Two electrons on a ring with two barriers

Two electrons (ħ = m = 1) move in the continuum on a ring of circumference 12, with −6 ≤ x ≤ 6, in the potential v(x) = 0.5χ[−3.25, −2.75] + 0.2χ[2.75, 3.25], where χ is 1 on its interval and 0 elsewhere. They have the softened Coulomb repulsion w(r) = 1/√(r² + 0.0625) along the chord r = (12/π)|sin(πΔx/12)|. E is the lowest singlet without flux. What does a flux Φ of half a quantum do?

Bounds, including those on w and one-electron levels, are rounded outwards (lower ones down, upper ones up). Tabulated gaps come from the printed numbers.

The lowest one-electron levels are:
Φ | orbital | free wavenumber | energy to first order in v | certified at least
0 | 1 | 0 | 0 + 0.029 | 0.023
0 | 2, 3 | ±(1/6)π | 0.137 + 0.029 ± 0.029 | 0.137, 0.190
0 | 4, 5 | ±(1/3)π | 0.548 + 0.029 ± 0.028 | 0.549, 0.605
½ | 1, 2 | ±(1/12)π | 0.034 + 0.029 ± 0.012 | 0.049, 0.066
Dropping w gives E ≥ 2 × 0.023 = 0.046, and w ≥ w(12/π) ≥ 0.261 raises that to 0.307.

A preliminary trial state gives E ≤ 0.43. Bazley's inequality w ≥ P[P(w + c)⁻¹P]⁻¹P − c holds for any projection P and shift c > 0. If P keeps the orbital products with energy under the cutoff 0.43 + c, all others stay at or above 0.43, and a finite matrix gives the bound. For the orbitals (1,1) alone, ⟨w⟩ ≈ 0.698 would become 1/0.8331 − 0.7 ≈ 0.500 at c = 0.7. The cutoff 1.13 keeps 13 singlets and gives 0.426. The best trial state's main configurations in the first eight orbitals have these uncertified weights.
orbitals | energy | in that matrix's lowest state | in the best trial state
(1,1) | 2 × 0.023 = 0.046 | 0.7244 | 0.7196
(2,2) | 2 × 0.137 = 0.274 | 0.1945 | 0.1975
(3,3) | 2 × 0.190 = 0.380 | 0.0695 | 0.0709
(1,3) | 0.023 + 0.190 = 0.213 | 0.0111 | 0.0112
(1,5) | 0.023 + 0.605 = 0.628 | 0.0004 | 0.0004
all others | – | 0.0001 | 0.0004

Rayleigh–Ritz gives upper bounds, and gaps are relative to w's effect, 0.381.
c | cutoff | states | lower | upper | gap | time
0.7 | 1.13 | 13 | 0.42631 | 0.42708 | 0.20% | 20 ms
3 | 3.43 | 38 | 0.42657 | 0.42675 | 0.047% | 20 ms
10 | 10.43 | 127 | 0.426641 | 0.426667 | 0.0068% | 40 ms
30 | 30.43 | 359 | 0.4266504 | 0.4266559 | 0.0014% | 0.12 s
At the fixed cutoff 10.43, c = 0.5 gives 0.426552, c = 5 gives 0.426625, c = 10 gives 0.426641 and c = 11 gives only the omitted states' 10.43 − 11 = −0.57. Altogether 0.4266504 ≤ E ≤ 0.4266559. Even without w, the enclosures of the orbital energies would leave a gap of 3.1×10⁻⁶.

The same method encloses the other states.
state | bound without w | main orbitals and weight | lower | upper | minus E
lowest triplet at Φ = 0 | 0.160 | (1,2), 98% | 0.470348 | 0.470359 | [0.0436921, 0.0437086]
lowest singlet at Φ = ½ | 0.098 | (1,1), 43% | 0.468360 | 0.468381 | [0.0417041, 0.0417306]
lowest triplet at Φ = ½ | 0.115 | (1,2), 98% | 0.429073 | 0.429089 | [0.0024171, 0.0024386]
The flux raises the ground state by between 0.0024171 and 0.0024386. The ground state is a singlet at Φ = 0 and a triplet at Φ = ½.

Other repulsions give:
w | ground state at Φ = 0 | at Φ = ½ | shift
0.1/√(r² + 0.0625) | singlet [0.10771, 0.10773] | triplet [0.14864, 0.14865] | [0.04091, 0.04094]
0.25/√(r² + 0.0625) | singlet [0.17562, 0.17564] | triplet [0.19687, 0.19689] | [0.02123, 0.02127]
0.5/√(r² + 0.0625) | singlet [0.26673, 0.26675] | triplet [0.27568, 0.27570] | [0.00893, 0.00897]
1.5/√(r² + 0.0625) | singlet [0.57788, 0.57789] | triplet [0.57874, 0.57875] | [0.00085, 0.00087]